Certified bond orders and charges of a 10-site piece of the triangular lattice in the attractive Hubbard model

The sites, with one orbital each, lie on a triangular grid:

 1   2
   3   4   5   6
         7   8   9
      10

The 15 nearest-neighbour bonds are 1–2–3–4–5–6, 7–8–9, 1–3, 2–4, 4–7, 5–7, 5–8, 6–8, 6–9 and 7–10. The Hamiltonian is H = −t Σ hᵢⱼ + Σ εᵢnᵢ + U Σ nᵢ↑nᵢ↓, where hᵢⱼ = Σσ (c†ᵢσ cⱼσ + h.c.) hops along a bond. Here t = 1 and U = −2, so energies are in units of t. The site energy εᵢ is 2 on site 1, and 0 elsewhere.

Consider the lowest state of this finite lattice model with eight electrons and total spin S = Sᶻ = 0, or the equal mixture if there are several. We bound its expectation values of 12 local operators X, such as h₂₃, n₁₀, n₁↑n₁↓ and S₂·S₃. A bond's order is ⟨hᵢⱼ⟩/2.

Bounds are rounded outwards (lower ones down, upper ones up, after a tiny safety margin that can shift even round values). Ratios and percentages come from the printed numbers.

The one-electron levels are −3.353, −2.253, −1.142, −0.175, 0.692, 0.844, 1, 1.741, 1.910 and 2.734, so eight free electrons close a shell below a gap of 0.867. Site by site, the frontier orbitals are (0.14, 0.15, 0.15, −0.27, −0.47, −0.02, 0.12, 0.08, 0.39, 0.68) at −0.175 and (0.09, 0.06, 0.06, −0.18, 0.30, 0.60, −0.29, −0.34, −0.38, 0.41) at 0.692. A Lanczos vector of spin 0 over 44,100 determinants shows that the lowest singlet has ⟨H⟩ ≤ −18.0181, against −17.5895 for the best determinant found, a correlation energy of 0.4286. So that singlet's ⟨X⟩ lies between the least and greatest values over all moments that obey its ceiling on ⟨H⟩, make ⟨A†B⟩ a positive semidefinite matrix, and have ⟨A†Z⟩ = 0 for Z = Σnᵢ − 8 and the total Sᶻ and S⁺. They are also invariant under spin rotations and the symmetry (2↔3). A and B run over 1, cᵢσ, nᵢ, nᵢ↑nᵢ↓, cᵢ↑cᵢ↓ and the spins Sᵢ and the families below, together with adjoints, spin-rotated images and i ↔ j.

level | added | moments | ⟨H⟩ ≥ | room under the ceiling | room/correlation energy | seconds for all X
1 | nᵢ↓cᵢ↑ on the 10 sites | 386 | −18.3422 | 0.3241 | 76% | 2.7
2 | c†ⱼ↓cᵢ↑cᵢ↓ on the 15 bonds | 992 | −18.2650 | 0.2469 | 58% | 17
3 | nᵢcⱼ↑ on the 15 bonds | 1931 | −18.0996 | 0.0815 | 19% | 95
4 | stationarity conditions, ⟨[H, A†B]⟩ = 0, true of any eigenstate, for A and B of the form cᵢ↑ or nᵢ↓cᵢ↑ | 2038 | −18.0973 | 0.0792 | 18% | 120

Each end of each interval on ⟨X⟩ has its own verified certificate.

X | free electrons | level 1 | level 2 | level 3 | level 4 | symmetry-averaged trial state
h₁₂ | 0.787 | [0.21, 1.07] | [0.26, 1.02] | [0.438, 0.881] | [0.595, 0.727] | 0.666
h₂₃ | 1.520 | [0.71, 1.80] | [0.86, 1.77] | [1.213, 1.663] | [1.282, 1.569] | 1.482
h₂₄ | 0.794 | [0.33, 1.22] | [0.40, 1.18] | [0.573, 1.044] | [0.687, 0.930] | 0.821
h₄₅ | 1.130 | [0.21, 1.49] | [0.32, 1.43] | [0.626, 1.270] | [0.763, 1.139] | 0.984
h₇₈ | 0.537 | [−0.09, 1.18] | [−0.01, 1.08] | [0.212, 0.830] | [0.373, 0.672] | 0.494
h₂₃ − h₇₈ | 0.983 | [−0.07, 1.64] | [0.12, 1.56] | [0.544, 1.324] | [0.723, 1.139] | 0.988
n₁ | 0.216 | [0.01, 0.47] | [0.02, 0.42] | [0.064, 0.289] | [0.126, 0.213] | 0.152
n₁₀ | 1.370 | [0.48, 1.96] | [0.65, 1.94] | [1.121, 1.840] | [1.263, 1.770] | 1.609
n₁↑n₁↓ | 0.012 | [−0.001, 0.140] | [−0.001, 0.116] | [−0.001, 0.056] | [−0.001, 0.047] | 0.010
n₁₀↑n₁₀↓ | 0.469 | [0.13, 0.96] | [0.21, 0.94] | [0.427, 0.863] | [0.520, 0.789] | 0.698
S₂·S₃ | −0.217 | [−0.41, 0.41] | [−0.39, 0.39] | [−0.339, 0.339] | [−0.337, 0.337] | −0.155
S₇·S₈ | −0.027 | [−0.41, 0.41] | [−0.37, 0.37] | [−0.327, 0.327] | [−0.316, 0.316] | −0.023

Level 2 proves that ⟨h₂₃⟩ > ⟨h₇₈⟩. No level proves that the interaction raises ⟨S₂·S₃⟩, as in the trial state. Subtracting level 4's intervals of h₂₃ and h₇₈ would give [0.610, 1.196], 1.41 times as wide as bounding the difference itself. Stationarity narrows the intervals by 1% for S₂·S₃ up to 70% for h₁₂.

A worse trial state raises the ceiling. At level 3 the interval for h₇₈ then grows like this:

ceiling raised by | room | interval | width/√room
0 | 0.0815 | [0.212, 0.830] | 2.2
0.08 | 0.1615 | [0.084, 0.955] | 2.2
0.2 | 0.2815 | [−0.059, 1.091] | 2.2
1 | 1.0815 | [−0.638, 1.596] | 2.1

From the first row to the third, the width goes as the room to the power 0.50, near the ½ expected if the least energy at fixed ⟨X⟩ is quadratic in ⟨X⟩.